A correlation in the Ising ferromagnet on the rutile net

The infinite rutile net has sites A to F in each cell (x,y,z). The bonds are A–B(1,0,0), A–C(0,−1,0), A–D, A–D(0,0,−1), A–E, A–E(0,0,−1), B–F, B–F(0,0,−1), C–F, C–F(0,0,−1), D–F(1,−1,0), E–F and their translates, where a bare letter means cell 0. Each site has a spin + or −, and δᵢⱼ is 1 for equal spins and 0 otherwise. The Boltzmann weight has a factor (4/3)^δᵢⱼ for each bond. Up to a shift of the energy's zero, that is H = −ΣJσᵢσⱼ with βJ = 0.144. Bound ⟨δᵢⱼ⟩ on sites B and F, averaged over the lattice's symmetries, in any periodic Gibbs state.

Bounds are rounded outwards (lower ones down, upper ones up), and the gaps between them come from the printed numbers.

Averaging over lattice symmetries and reversing all spins keeps a state Gibbs. In a Gibbs state any finite set of free sites has Boltzmann probabilities given its boundary (the Dobrushin–Lanford–Ruelle equations), but the boundary's distribution is unknown. So any quantity's average lies between its least and greatest conditional mean, and terms that average to zero by symmetry may be added to it first. The tables give these conditional means, with one boundary state for each distinct row of means, and in each ⟨X⟩ is the wanted average.

Let site 0 = B be free, with the boundary 1 = A(−1,0,0), 2 = F, 3 = F(0,0,−1). Take X = (δ₀₂ + δ₀₃)/2.
boundary | odds +:− | X
+++ | 64:27 | 64/91
++− | 4:3 | 1/2
+−− | 3:4 | 4/7
X is least at ++−, so ⟨X⟩ ≥ 1/2. X is greatest at +++, so ⟨X⟩ ≤ 64/91.

Let sites 0 = D(0,0,−1) and 1 = A be free, with the boundary 2 = A(0,0,−1), 3 = F(1,−1,−1), 4 = B(1,0,0), 5 = C(0,−1,0), 6 = D, 7 = E, 8 = E(0,0,−1). Take X = δ₀₁, Y = δ₀₂, V = (δ₀₄ + δ₀₅)/2 and W = (δ₄₆ + δ₄₇ + δ₄₈ + δ₅₆ + δ₅₇ + δ₅₈)/6. By symmetry ⟨X⟩ = ⟨Y⟩ and ⟨V⟩ = ⟨W⟩.
boundary | odds ++:+−:−+:−− | X | Y | V | W | X − (4/11)(X − Y) − (1/63)(V − W) | X + (1/11)(X − Y) + (1/11)(V − W)
+++++++ | 16384:2916:6912:2187 | 0.6539 | 0.6796 | 0.6796 | 1 | 0.668 | 0.622
++++++− | 1024:324:432:243 | 181/289 | 0.666 | 0.666 | 2/3 | 0.641 | 0.623
+++++−− | 64:36:27:27 | 13/22 | 50/77 | 50/77 | 1/3 | 0.607 | 0.614
++++−−− | 64:64:27:48 | 16/29 | 128/203 | 128/203 | 0 | 0.570 | 0.602
+++−+++ | 1024:324:432:243 | 181/289 | 0.666 | 1/2 | 1/2 | 0.641 | 0.623
+++−++− | 64:36:27:27 | 13/22 | 50/77 | 1/2 | 1/2 | 0.612 | 0.586
+++−+−− | 64:64:27:48 | 16/29 | 128/203 | 1/2 | 1/2 | 0.580 | 0.545
+++−−−− | 576:1024:243:768 | 192/373 | 0.613 | 1/2 | 1/2 | 0.550 | 0.506
++−−+++ | 64:36:27:27 | 13/22 | 50/77 | 27/77 | 0 | 0.607 | 0.617
++−−++− | 64:64:27:48 | 16/29 | 128/203 | 75/203 | 1/3 | 0.580 | 0.548
++−−+−− | 576:1024:243:768 | 192/373 | 0.613 | 0.387 | 2/3 | 0.555 | 0.480
++−−−−− | 5184:16384:2187:12288 | 0.485 | 0.598 | 0.402 | 1 | 0.536 | 0.420
+−+++++ | 4096:729:3072:972 | 4/7 | 0.544 | 0.544 | 1 | 0.569 | 0.532
+−++++− | 256:81:192:108 | 4/7 | 337/637 | 337/637 | 2/3 | 0.558 | 0.563
+−+++−− | 16:9:12:12 | 4/7 | 25/49 | 25/49 | 1/3 | 0.546 | 0.593
+−++−−− | 12:12:9:16 | 4/7 | 24/49 | 24/49 | 0 | 0.53397 | 48/77
+−+−+++ | 256:81:192:108 | 4/7 | 337/637 | 1/2 | 1/2 | 0.556 | 0.575
+−+−++− | 16:9:12:12 | 4/7 | 25/49 | 1/2 | 1/2 | 0.549 | 0.577
+−+−+−− | 12:12:9:16 | 4/7 | 24/49 | 1/2 | 1/2 | 0.542 | 0.579
+−+−−−− | 108:192:81:256 | 4/7 | 300/637 | 1/2 | 1/2 | 0.535 | 0.581
+−−−+++ | 16:9:12:12 | 4/7 | 25/49 | 24/49 | 0 | 0.541 | 0.622
+−−−++− | 12:12:9:16 | 4/7 | 24/49 | 25/49 | 1/3 | 0.539 | 0.595
+−−−+−− | 108:192:81:256 | 4/7 | 300/637 | 337/637 | 2/3 | 0.537 | 0.568
+−−−−−− | 972:3072:729:4096 | 4/7 | 0.456 | 0.544 | 1 | 0.537 | 0.540
X − (4/11)(X − Y) − (1/63)(V − W) is least at +−++−−−, so ⟨X⟩ ≥ 0.5339. X + (1/11)(X − Y) + (1/11)(V − W) is greatest at +−++−−−, so ⟨X⟩ ≤ 48/77.

Let sites 0 = D(0,0,−1), 1 = E(0,0,−1) and 2 = A be free, with the boundary 3 = A(0,0,−1), 4 = F(1,−1,−1), 5 = F(0,0,−1), 6 = B(1,0,0), 7 = C(0,−1,0), 8 = D, 9 = E. Take X = (δ₀₂ + δ₁₂)/2, Y = (δ₀₃ + δ₁₃ + δ₂₈ + δ₂₉)/4 and V = (δ₀₃ + δ₁₃)/2. By symmetry ⟨X⟩ = ⟨Y⟩ and ⟨X⟩ = ⟨V⟩.
boundary | X | Y | V | X − (1/5)(X − Y) − (1/10)(X − V) | X + (2/7)(X − Y) + (3/14)(X − V)
+++++++ | 0.645 | 0.731 | 0.675 | 0.665 | 0.614
++++++− | 43/70 | 0.580 | 578/875 | 0.612 | 0.614
+++++−− | 0.577 | 0.551 | 0.643 | 0.578 | 0.570
++++−++ | 43/70 | 0.668 | 578/875 | 0.630 | 0.589
++++−+− | 0.5769 | 0.5713 | 0.6426 | 0.582 | 0.564
++++−−− | 64/119 | 0.613 | 0.624 | 0.561 | 0.498
+++−−++ | 0.577 | 0.591 | 0.643 | 0.586 | 0.559
+++−−+− | 64/119 | 0.562 | 0.624 | 0.551 | 0.512
+++−−−− | 0.50296 | 0.66818 | 0.60714 | 0.5464 | 0.433
++−++++ | 365/602 | 0.690 | 365/602 | 0.623 | 0.582
++−+++− | 0.590 | 0.545 | 0.590 | 0.581 | 0.603
++−++−− | 4/7 | 92/175 | 4/7 | 0.562 | 0.584
++−+−++ | 0.5904 | 0.6243 | 0.5904 | 0.597 | 0.581
++−+−+− | 4/7 | 15/28 | 4/7 | 0.564 | 0.582
++−+−−− | 398/721 | 423/721 | 398/721 | 0.559 | 0.542
++−−−++ | 4/7 | 191/350 | 4/7 | 0.566 | 0.579
++−−−+− | 398/721 | 0.526 | 398/721 | 0.547 | 0.559
++−−−−− | 206/385 | 0.640 | 206/385 | 0.556 | 0.505
+−−++++ | 4/7 | 437/674 | 181/337 | 0.583 | 0.557
+−−+++− | 4/7 | 51/100 | 13/25 | 0.554 | 0.600
+−−++−− | 4/7 | 1/2 | 1/2 | 0.550 | 0.607
+−−+−++ | 4/7 | 29/50 | 13/25 | 0.568 | 0.580
+−−+−−− | 4/7 | 14/25 | 12/25 | 0.560 | 0.594
+−−−−+− | 4/7 | 49/100 | 12/25 | 273/500 | 43/70
+−−−−−− | 4/7 | 206/337 | 156/337 | 0.569 | 0.583
X − (1/5)(X − Y) − (1/10)(X − V) is least at +−−−−+−, so ⟨X⟩ ≥ 273/500. X + (2/7)(X − Y) + (3/14)(X − V) is greatest at +−−−−+−, so ⟨X⟩ ≤ 43/70.

Using every such identity gives a linear program for the boundary states' probabilities. Each row below adds one set of free sites, which replaces any that it contains. Gaps are relative to |⟨δᵢⱼ⟩ − 1/2|, the distance from random states, which is 0.0747 at the last row's midpoint.
region added | unknowns | ⟨δᵢⱼ⟩ ≥ | ⟨δᵢⱼ⟩ ≤ | gap | time
each single site | 15 | 0.500 | 0.704 | 273% | 0.01 s
D(0,0,−1), A | 48 | 0.550 | 0.607 | 76% | 0.01 s
A, B(1,0,0) | 72 | 0.550 | 0.607 | 76% | 0.03 s
D(0,0,−1), E(0,0,−1), A | 54 | 0.552 | 0.604 | 70% | 0.02 s
D(0,0,−1), A, D | 110 | 0.560 | 0.592 | 43% | 0.05 s
D(0,0,−1), E(0,0,−1), A, D | 120 | 0.562 | 0.590 | 37% | 0.05 s
D(0,0,−1), E(0,0,−1), A, D, E | 62 | 0.562 | 0.590 | 37% | 0.03 s
D(0,0,−1), E(0,0,−1), A, D, E, B(1,0,0) | 88 | 0.568 | 0.587 | 25% | 0.07 s
D(0,0,−1), E(0,0,−1), C(0,−1,0), A, D, E, B(1,0,0) | 116 | 0.568 | 0.587 | 25% | 0.2 s
D(0,0,−1), E(0,0,−1), A, D, E, A(0,0,1), D(0,0,1), E(0,0,1) | 508 | 0.5703 | 0.5791 | 12% | 3 s

In row 8, the range is [0.560, 0.612] from one region and its own symmetries alone, the same with identities between single sites and [0.568, 0.587] with those between pairs. The largest shifts, in total variation, that each neighbour alone can cause in a site's distribution sum to as much as 6×7/50 = 0.840, so Dobrushin's criterion proves the Gibbs state unique. With the weight (4/3)^(δᵢⱼ) changed to w^(δᵢⱼ), row 8 gives [0.523, 0.525] at w = 11/10, [0.544, 0.550] at w = 6/5, [0.609, 0.705] at w = 5/3 and [0.652, 0.918] at w = 5/2.